The dipole moment μ_z of piperidine from density matrices under an energy cap

Piperidine, C₅H₁₁N, has the SMILES C1CCNCC1, whose order numbers its heavy atoms. The conformer taken has these (x, y, z) in Å and their images under x → −x: C1 (0, 0.14, −1.38), C2 (1.26, −0.30, −0.63), C3 (1.21, 0.17, 0.83), N4 (0, −0.34, 1.47), H on C1 (0, −0.26, −2.40), H on C1 (0, 1.24, −1.48), H on C2 (1.34, −1.39, −0.64), H on C2 (2.16, 0.10, −1.12), H on C3 (2.08, −0.20, 1.38), H on C3 (1.27, 1.28, 0.85), H on N4 (0, −0.09, 2.45). Ĥ is the Coulomb Hamiltonian of 8 electrons (40 more are frozen) in 7 orbitals: 13a′² 9a″² 14a′² 15a′² of Hartree–Fock (RHF) in cc-pVDZ, and the span of their 3 most occupied MP2 natural virtuals. Its rounded integrals define a finite-basis problem, not the continuum one. Energies are in mEh, with totals counted from E(RHF) = −250.208 Eh. The Fock levels are 13a′ −462 (49% on H), 9a″ −440 (28% on H), 14a′ −438 (27% on H), 15a′ −362 (69% on N4), 10a″ 618 (48% on C1), 16a′ 622 (47% on C1) and 17a′ 892. Percentages are uncertified weights of orbitals on atoms (all H together) and, below, of vectors in excitations i → a of the RHF determinant (only the largest are listed).

ψ is the lowest of 260 ¹A′ states (in Cs), and A is the dipole moment μ_z, Σqz over all charges q, about the centre of nuclear charge (in D). Operators are projected on these states. Enclose ⟨A⟩ in ψ by semidefinite programs over the 365 elements of the one- and two-electron density matrices, given the electron number N, the spin S and an upper bound U on the energy. Bounds are rounded outwards. Widths are taken from the printed bounds; other table entries, intermediate steps and diagnostics use unrounded values.

The one-electron matrix of A has the rounded eigenvalues −6.21, −5.19, 0.67, 1.41, 4.81, 5.85, 6.06, and the frozen electrons add −3.60. Filling the unrounded ones from either end with 4 pairs gives A₋ = −22.3 ≤ A ≤ A₊ = 32.7. Shell by shell, RHF gives −3.597 (frozen electrons) + 2×4.723 (13a′) + 2×1.413 (9a″) + 2×1.064 (14a′) − 2×5.287 (15a′) ≈ 0.23. Every state has ⟨O†O⟩ ≥ 0 for O ~ aa (D), a†a† (Q) and a†a (G), and ⟨O†O + OO†⟩ ≥ 0 for aaa (T1) and a†aa (T2). For O ~ a†a that keep its spin and spatial symmetry, the eigenstate ψ also obeys 11 Brillouin equations ⟨[Ĥ, O]⟩ = 0 (B) and, being the lowest, stability, ⟨[O†, [Ĥ, O]]⟩ ≥ 0 (St). So ⟨A⟩ lies between the extremes of A over all density matrices that pass these tests and have ⟨Ĥ⟩ ≤ U; no gap is needed. With U = −11.96, from full CI, verified dual solutions give these intervals, whose widths are in units of 0.0295, the distance from RHF's 0.2299 to the uncertified true 0.2594:
conditions | largest block | seconds | energy ≥ | ⟨A⟩ | width
D and occupations ≤ 2 | 18 | 0.29 | −972 | [−11.3, 12.8] | 820
DQ | 18 | 0.43 | −25 | [−0.4, 1.1] | 51
DQG | 29 | 0.84 | −12.33 | [0.14, 0.38] | 8.1
DQG + B | 29 | 0.72 | −12.33 | [0.245, 0.279] | 1.2
DQG + T1 + T2 | 185 | 15 | −11.967 | [0.244, 0.275] | 1.1
DQG + T1 + T2 + B | 185 | 13 | −11.967 | [0.2575, 0.2614] | 0.13

B removes 86% of the DQG width. It cannot raise the energy bound, since the relaxed set is closed under orbital rotations. T1 and T2 take the distance from that bound to U from 0.37 to 0.007, for which a square-root law predicts a width of 0.24×√(0.007/0.37) ≈ 0.033; it is 0.031. Keeping occupations between 0 and 2, DQG + B gives [0.242, 0.305] without D, [0.235, 0.310] without Q and [0.18, 0.56] without G.

On states of this N and S, with the squares O†O sorted by O's spin, the DQG certificates read, with rounded multipliers, A − 0.14 ⪰ 0.156(U − Ĥ) + squares, whose mean in ψ includes 67% from singlet G, 16% from triplet G and 8.1% from triplet Q; and 0.38 − A ⪰ 0.161(U − Ĥ) + squares, whose mean in ψ includes 70% from singlet G, 14% from triplet G and 7.8% from triplet Q. DQG's extreme one-electron density matrices (uncertified) differ most in:
element | of A | at the minimum | in ψ | at the maximum
9a″–10a″ | 1.81 | −0.022 | 0.004 | 0.030
14a′–17a′ | 0.61 | −0.008 | 0.0002 | 0.007
15a′–17a′ | 0.65 | −0.008 | −0.001 | 0.005
14a′–16a′ | 0.3 | −0.003 | 0.001 | 0.004
The minimum has |⟨[Ĥ, O]⟩| = 45 for the rotation of 9a″ into 10a″, and a violated doublet T2 condition, led by a†(17a′) a(17a′) a(15a′). The maximum has |⟨[Ĥ, O]⟩| = 46 for the rotation of 9a″ into 10a″, and a violated doublet T2 condition, led by a†(17a′) a(17a′) a(15a′).

Looser caps give these intervals, beside the extremes over genuine states under the same cap:
cap U | all ¹A′ states (uncertified) | DQG | DQG + B | DQG + B + St
none | – | [−22.3, 32.7] | [−19.6, 31.5] | [−9.3, 18.8]
0 (RHF) | [−0.4, 1.0] | [−0.4, 1.0] | [0.13, 0.47] | [0.13, 0.47]
−11.8 (CISD) | [0.18, 0.34] | [0.12, 0.41] | [0.242, 0.283] | [0.242, 0.283]
−11.96 (full CI) | [0.246, 0.272] | [0.14, 0.38] | [0.245, 0.279] | [0.245, 0.279]

Under the RHF and CISD caps, DQG + B gives a narrower interval than perfect knowledge of which density matrices belong to states would. With no cap, B and St leave 51% of DQG's interval, and B alone 93%. The RHF value, 0.22993, is first excluded by DQG + B, and DQG + T1 + T2 + B proves that correlation in this space raises ⟨A⟩ by 0.0275 to 0.0315 D. ⟨A⟩ is positive, as DQG is the first to prove.